Three quarks of masses 2, 5 and 5 with a Coulomb strength of 0.4

In the 3D continuum (ħ = 1), with no exchange symmetry imposed, H = p₁²/4 + p₂²/10 + p₃²/10 + Σ (rᵢⱼ − 0.4/rᵢⱼ). Bound the lowest energy E at zero total momentum.

Final and intermediate bounds are rounded outwards (lower ones down, upper ones up), with their coefficients rounded in the safe direction. Gaps come from the printed numbers.

1. Sharing the kinetic energy. Each of these momenta is conjugate to its pair's separation, and is squared using p₁ + p₂ + p₃ = 0:
k₁₂ = 2p₁/3 − p₂/3, k₁₂² = 2p₁²/3 + p₂²/3 − 2p₃²/9
k₁₃ = 2p₁/3 − p₃/3, k₁₃² = 2p₁²/3 − 2p₂²/9 + p₃²/3
k₂₃ = p₂/2 − p₃/2, k₂₃² = −p₁²/4 + p₂²/2 + p₃²/2
The kinetic energy is at least 0.216k₁₂² + 0.216k₁₃² + 0.152k₂₃², term by term:
p₁²: (2/3)·0.216 + (2/3)·0.216 − (1/4)·0.152 = 1/4
p₂²: (1/3)·0.216 − (2/9)·0.216 + (1/2)·0.152 = 0.1
p₃²: −(2/9)·0.216 + (1/3)·0.216 + (1/2)·0.152 = 0.1

2. The pairs. H is at least the sum of three pair Hamiltonians, each its ak² plus its potential. If φu > 0 and Q = r(h − ε)(φu)/φ ≥ 0, then h ≥ ε, by Barta's inequality. The polynomial u is the series solution of Q = 0, cut off and rounded down.
As 0.216 ≥ 1/4.63, pairs 12 and 13 are each at least h/4.63, with h = −∇² − 1.852/r + 4.63r.
ε = 3.45, φ = exp(−3.6r): Q = −ru″ − (2 − 7.2r)u′ + (5.348 − 16.41r + 4.63r²)u.
Then u = 1 + 2.674r + 2.857r² + 1.430r³ gives Q ≥ 0.001352r + 0.009696r² + 4.0328r³ − 10.239r⁴ + 6.6209r⁵ ≥ 0, as 10.239² ≤ 4·4.0328·6.6209.
As 0.152 ≥ 1/6.58, pair 23 is at least h/6.58, with h = −∇² − 2.632/r + 6.58r.
ε = 3.10, φ = exp(−3.6r): Q = −ru″ − (2 − 7.2r)u′ + (4.568 − 16.06r + 6.58r²)u.
Then u = 1 + 2.284r + 1.803r² gives Q ≥ 0.000112r + 4.0982r² − 13.928r³ + 11.863r⁴ ≥ 0, as 13.928² ≤ 4·4.0982·11.863.
So E ≥ 3.45/4.63 + 3.45/4.63 + 3.10/6.58 ≥ 1.961.

3. A Gaussian. Take ψ = exp(−(r₁₂² + r₁₃² + 2r₂₃²)/2), and read its coefficients as conductances, with Laplacian
L = [2, −1, −1; −1, 3, −2; −1, −2, 3].
With node 3 grounded, its inverse is [3, 1; 1, 2]/5.
The resistances Rᵢⱼ are 3 (12), 3 (13) and 2 (23), over 5. Each component of rᵢⱼ has the variance Rᵢⱼ/2, so ⟨r⟩ = 2√(R/π) and ⟨1/r⟩ = 2/√(πR), while ⟨pᵢ²⟩ = 3Lᵢᵢ/2. The kinetic energy is (3/4)(2/2 + 3/5 + 3/5) = 1.65, Σ⟨1/r⟩ = 2√(5/π)·(1/√3 + 1/√3 + 1/√2) ≥ 4.6975, and Σ⟨r⟩ = 2(√3 + √3 + √2)/√(5π) ≤ 2.4618.

4. The upper bound. Stretching that state by t gives ⟨H⟩ ≤ 1.65/t² + 2.4618t − 1.879/t. At t = 0.88, E ≤ 2.162.

Result: 1.961 ≤ E ≤ 2.162. The gap is 9.4% of the trial state's kinetic energy, 1.65/0.88² ≈ 2.13. Exact pair levels, which guided each ε, would give 2.040, and a basis of Gaussians gives 2.075 (both uncertified).

Second case. With no exchange symmetry imposed, H = p₁²/4 + p₂²/10 + p₃²/10 + Σ (rᵢⱼ − 1/rᵢⱼ).

1. Sharing the kinetic energy.
k₁₂ = 0.7p₁ − 0.3p₂, k₁₂² = 0.7p₁² + 0.3p₂² − 0.21p₃²
k₁₃ = 0.7p₁ − 0.3p₃, k₁₃² = 0.7p₁² − 0.21p₂² + 0.3p₃²
k₂₃ = p₂/2 − p₃/2, k₂₃² = −p₁²/4 + p₂²/2 + p₃²/2
The kinetic energy is at least 60k₁₂²/289 + 60k₁₃²/289 + 47k₂₃²/289, term by term:
p₁²: 0.7·(60/289) + 0.7·(60/289) − (1/4)(47/289) = 1/4
p₂²: 0.3·(60/289) − 0.21·(60/289) + (1/2)(47/289) = 0.1
p₃²: −0.21·(60/289) + 0.3·(60/289) + (1/2)(47/289) = 0.1

2. The pairs.
As 60/289 ≥ 1/4.82, pairs 12 and 13 are each at least h/4.82, with h = −∇² − 4.82/r + 4.82r.
ε = −3.21, φ = exp(−4.1r): Q = −ru″ − (2 − 8.2r)u′ + (3.38 − 13.6r + 4.82r²)u.
Then u = 1 + 1.69r + 0.995r² gives Q ≥ 0.0002r + 1.517r² − 5.387r³ + 4.795r⁴ ≥ 0, as 5.387² ≤ 4·1.517·4.795.
As 47/289 ≥ 1/6.15, pair 23 is at least h/6.15, with h = −∇² − 6.15/r + 6.15r.
ε = −6.76, φ = exp(−4.8r): Q = −ru″ − (2 − 9.6r)u′ + (3.45 − 16.28r + 6.15r²)u.
Then u = 1 + 1.725r + 1.038r² gives Q ≥ 0.00325r + 1.5777r² − 6.2899r³ + 6.3837r⁴ ≥ 0, as 6.2899² ≤ 4·1.5777·6.3837.
So E ≥ −3.21/4.82 − 3.21/4.82 − 6.76/6.15 ≥ −2.432.

3. A Gaussian. As in the last case.

4. The upper bound. Stretching that state by t gives ⟨H⟩ ≤ 1.65/t² + 2.4618t − 4.6975/t. At t = 0.6, E ≤ −1.768.

Result: −2.432 ≤ E ≤ −1.768. The gap is 14.5% of the trial state's kinetic energy, 1.65/0.6² ≈ 4.58. Exact pair levels would give −2.386, and a basis of Gaussians gives −2.202 (both uncertified).